Band bottom of a tetragonal array of antidots with space group P4

A particle in the infinite continuum has H = −∇²/(4π²) + V. The cell is spanned by perpendicular vectors of lengths 1, 1 and 0.8. With centres in fractional coordinates, V = 4 in balls of radius 0.09 centred at (0.2, 1/4, 1/4), (1/4, 0.8, 1/4), (3/4, 0.2, 1/4) and (0.8, 3/4, 1/4); V = 8 in balls of radius 0.18 centred at (0.2, 0.7, 0.8), (0.3, 0.2, 0.8), (0.7, 0.8, 0.8) and (0.8, 0.3, 0.8); and V = 0 elsewhere. Bound its least energy E₀.

Bounds are rounded outwards (lower ones down, upper ones up), and each term in a sum's upper bound is rounded up. Percentage widths come from the printed numbers.

The balls fill f = 4×(4π/3)×0.09³/0.8 ≈ 0.015268 and 4×(4π/3)×0.18³/0.8 ≈ 0.122145 of the cell. So ⟨V⟩ ≈ 1.0382, its variance is σ² ≈ 6.9836, and 0 ≤ E₀ ≤ 1.039. Wave vectors are listed in the reciprocal basis, so exp(2πi G·r) is periodic for integers G = (h, j, l), and |G|² = h² + j² + 1.5625l². The ground state is periodic, and every wave but the constant has kinetic energy t = |G|² ≥ 1. Temple's bound fails, since 1 doesn't exceed ⟨V⟩. Capping all those t at 1 lowers H to 1 + V minus the projector on the constant. So E is a lower bound if 1 + V − E is positive, with harmonic mean at least 1. At E = 0.122 that mean is 1/(0.015268/4.878 + 0.122145/8.878 + 0.862587/0.878) ≈ 1.0007.

The Fourier coefficients are V(G) = Σ V f F S, where F = 3(sin x − x cos x)/x³ at x = 2π|G| × radius, and S is the mean of exp(−2πi G·r) over the centres. Let w sum |V(G)|² over a set of equivalent G, so that by Parseval the w total σ². Off the constant, H ≥ t, so by the Schur complement any E below 1 with Σ w/(t − E) ≤ ⟨V⟩ − E is a lower bound. Try E = −0.527, with F and w calculated from unrounded values:

G | count | t | x | F | S | w | w/(t + 0.527) ≤
(1, 0, 0) | 4 | 1 | 0.57, 1.13 | 0.968, 0.878 | 0.155, 0 | 0.000334 | 0.0003
(0, 0, 1) | 2 | 1.5625 | 0.71, 1.41 | 0.951, 0.814 | −i, 0.309 + 0.951i | 1.096 | 0.5246
(1, 1, 0) | 4 | 2 | 0.80, 1.60 | 0.937, 0.766 | 0, −0.095 | 0.02046 | 0.0081
(1, 0, 1) | 8 | 2.5625 | 0.91, 1.81 | 0.920, 0.708 | −0.155i, 0 | 0.000603 | 0.0002
(1, 1, 1) | 8 | 3.5625 | 1.07, 2.13 | 0.891, 0.613 | 0, −0.030 − 0.091i | 0.0261 | 0.0064
(2, 0, 0) | 4 | 4 | 1.13, 2.26 | 0.878, 0.573 | −0.905, −0.809 | 1.0074 | 0.2226
(2, 1, 0) | 4 | 5 | 1.26, 2.53 | 0.849, 0.490 | −0.448, 0.559 | 0.2394 | 0.0434
(1, 2, 0) | 4 | 5 | 1.26, 2.53 | 0.849, 0.490 | 0.139, −0.559 | 0.2718 | 0.0492

The remaining 4.3215, or 62% of σ², has t ≥ 5.5625 and adds at most 0.7097. The total, 1.5645, is under ⟨V⟩ − E ≥ 1.5652, so E₀ ≥ −0.527, which is worse than 0.122, and even than min V.

Now keep all waves below t = Λ, and write [g] for a function's matrix in them. Schur's bound subtracts ([V²] − [V]²)/(Λ − E) from [V]. Capping the kinetic energy at Λ replaces [V] by [1/(Λ + V − E)]⁻¹ − Λ + E, since a positive g is at least [1/g]⁻¹. Either way, E is a lower bound if t plus that matrix has no eigenvalue below E.

waves | Λ | Ritz (upper) | Schur | capped | width/(⟨V⟩ − E₀) | time
1 | 1 | 1.04 | −1.63 | 0.12 | 152% | 4 ms
19 | 3.56 | 0.59 | −0.52 | 0.30 | 48% | 7 ms
47 | 6.25 | 0.49 | 0.26 | 0.36 | 21% | 14 ms
153 | 13 | 0.448 | 0.381 | 0.402 | 7.6% | 0.1 s
395 | 24.25 | 0.437 | 0.415 | 0.418 | 3.1% | 0.97 s
1011 | 45 | 0.4325 | 0.4242 | 0.4250 | 1.2% | 14 s

So 0.4250 ≤ E₀ ≤ 0.4325. The table's percentages take ⟨V⟩ − E₀ as 0.6057. From 153 waves on, the width falls about as Λ^−1.5. The Ritz state has kinetic energy 0.24, and 1.4% and 1.7% of its weight in the two sets of balls, which fill 1.5% and 12%.

Second-order perturbation theory has Σw/t ≈ 0.0003 + 0.7014 + 0.0102 + 0.0002 + 0.0073 + 0.2519 + 0.0479 + 0.0544, plus at most 0.7769. Its energy, in [−0.813, −0.035], is provably too low.

At other strengths:

V scaled by | ⟨V⟩ | capped, one wave | E₀ from 395 waves
−1 | −1.038 | −7.138 | [−3.99, −3.86]
0.25 | 0.260 | 0.092 | [0.1884, 0.1910]
1 | 1.038 | 0.122 | [0.418, 0.437]
4 | 4.153 | 0.133 | [0.646, 0.719]